Anisotropic chiral two-photon Rabi model with a Kerr term: sixth level of a sector

A doublet (σz = ±1, σ₊ = σ₋† = |↑⟩⟨↓|) couples to untruncated oscillators a and b. In units of a's quantum,
H = a†a + b†b + σz + 0.1a†²a² + 0.6(a²σ₊ + a†²σ₋) + 0.3(b†²σ₊ + b²σ₋).
Enclose the sixth-lowest eigenvalue E among the states that H connects to |0,0,↓⟩ (no quanta in a, none in b).

Bounds are rounded outwards (lower ones down, upper ones up). Gaps come from the printed numbers.

a²σ₊ annihilates |0,0,↓⟩, and b†²σ₊ and a†²σ₋ alternately generate |0,0,↓⟩, |0,2,↑⟩, |2,2,↓⟩, |2,4,↑⟩, |4,4,↓⟩, …. In this chain d(n) = ⟨n|H|n⟩ and β(n) = ⟨n−1|H|n⟩², counting sites from 0.
|2j,2j,↓⟩: d(2j) = 2j + 2j − 1 + 0.1(2j)(2j−1) = 0.4j² + 3.8j − 1, β(2j) = 0.36(2j)(2j−1).
|2j,2j+2,↑⟩: d(2j+1) = 2j + (2j+2) + 1 + 0.1(2j)(2j−1) = 0.4j² + 3.8j + 3, β(2j+1) = 0.09(2j+2)(2j+1).
Thus d = −1, 3, 3.2, 7.2, 8.2, 12.2, 14, 18, … and β = 0, 0.18, 0.72, 1.08, 4.32, 2.7, 10.8, 5.04, ….

For any weight q > 0, a link can lower the energy by at most qψ(n)² + (β/q)ψ(n−1)², by a completed square. So H ≥ diag R, with R(n) = d(n) − q(n) − β(n+1)/q(n+1) and q(0) = 0. For the tail, q(2j) = 2j and q(2j+1) = 0.6(2j+2) give
R(2j) = 0.4j² + 3.8j − 1 − 2j − 0.15(2j+1) = 0.4j² + 1.5j − 1.15,
R(2j+1) = 0.4j² + 3.8j + 3 − 0.6(2j+2) − 0.36(2j+1) = 0.4j² + 1.88j + 1.44.
Beyond site 10, R(n) ≥ R(11) = 20.84 ≥ x = 10.553, so there the pivots of H − x, eliminated inwards by p(n) = d(n) − x − β(n+1)/p(n+1), are at least q(n). From q(11) = 7.2, rounding down:
p(10): 17.447 − 11.88/7.2 → 15.797
p(9): 14.047 − 32.4/15.797 → 11.995
p(8): 10.047 − 8.1/11.995 → 9.371
p(7): 7.447 − 20.16/9.371 → 5.295
p(6): 3.447 − 5.04/5.295 → 2.495
p(5): 1.647 − 10.8/2.495 → −2.682
p(4): −2.353 + 2.7/2.682 → −1.347
p(3): −3.353 + 4.32/1.347 → −0.146
p(2): −7.353 + 1.08/0.146 → 0.044
p(1): −7.553 − 0.72/0.044 → −23.917
p(0): −11.553 + 0.18/23.917 → −11.546
With five negative pivots, Sylvester's law of inertia allows at most five levels below x, so E ≥ 10.553.

Cutting the chain after site 10 can only raise each level (Ritz). At x = 10.555, rounding up:
p(10): 17.445 → 17.445
p(9): 14.045 − 32.4/17.445 → 12.188
p(8): 10.045 − 8.1/12.188 → 9.381
p(7): 7.445 − 20.16/9.381 → 5.296
p(6): 3.445 − 5.04/5.296 → 2.494
p(5): 1.645 − 10.8/2.494 → −2.685
p(4): −2.355 + 2.7/2.685 → −1.349
p(3): −3.355 + 4.32/1.349 → −0.152
p(2): −7.355 + 1.08/0.152 → −0.249
p(1): −7.555 + 0.72/0.249 → −4.663
p(0): −11.555 + 0.18/4.663 → −11.516
Six are negative, so E < 10.555.

Likewise, with more digits and enough sites to converge, for levels 1 to 7:
level | uncoupled | lower | upper
1 | −1 | −1.0465 | −1.0464
2 | 3 | 2.1525 | 2.1526
3 | 3.2 | 3.7535 | 3.7536
4 | 7.2 | 5.6156 | 5.6157
5 | 8.2 | 8.7737 | 8.7738
6 | 12.2 | 10.5539 | 10.5540
7 | 14 | 13.9168 | 13.9169
Levels 2 and 3 stay at least 1.60 apart.

Levels 5 to 7 have the mean spacing D ≈ 2.57. Each row is a separate certificate, whose pivots keep more digits than the worked ones.
last site kept | lower (pivots) | upper (chain cut there) | gap/D | time
5 | 6.95 (tail) | 12.89 | 2.3 | 5 ms
6 | 10.52 | 10.81 | 0.11 | 4 ms
8 | 10.546 | 10.561 | 0.0058 | 4 ms
9 | 10.5531 | 10.5549 | 7.0e-4 | 4 ms
11 | 10.5539446 | 10.5539528 | 3.2e-6 | 5 ms
13 | 10.553949285 | 10.553949302 | 6.6e-9 | 5 ms
(tail): set by the least R further out.

The uncertified eigenvector's largest weights are 38% on |4,4,↓⟩, 25% on |6,6,↓⟩ and 16% on |2,4,↑⟩, with ⟨a†a⟩ ≈ 4.30, ⟨b†b⟩ ≈ 5.01 and ⟨σz⟩ ≈ −0.297.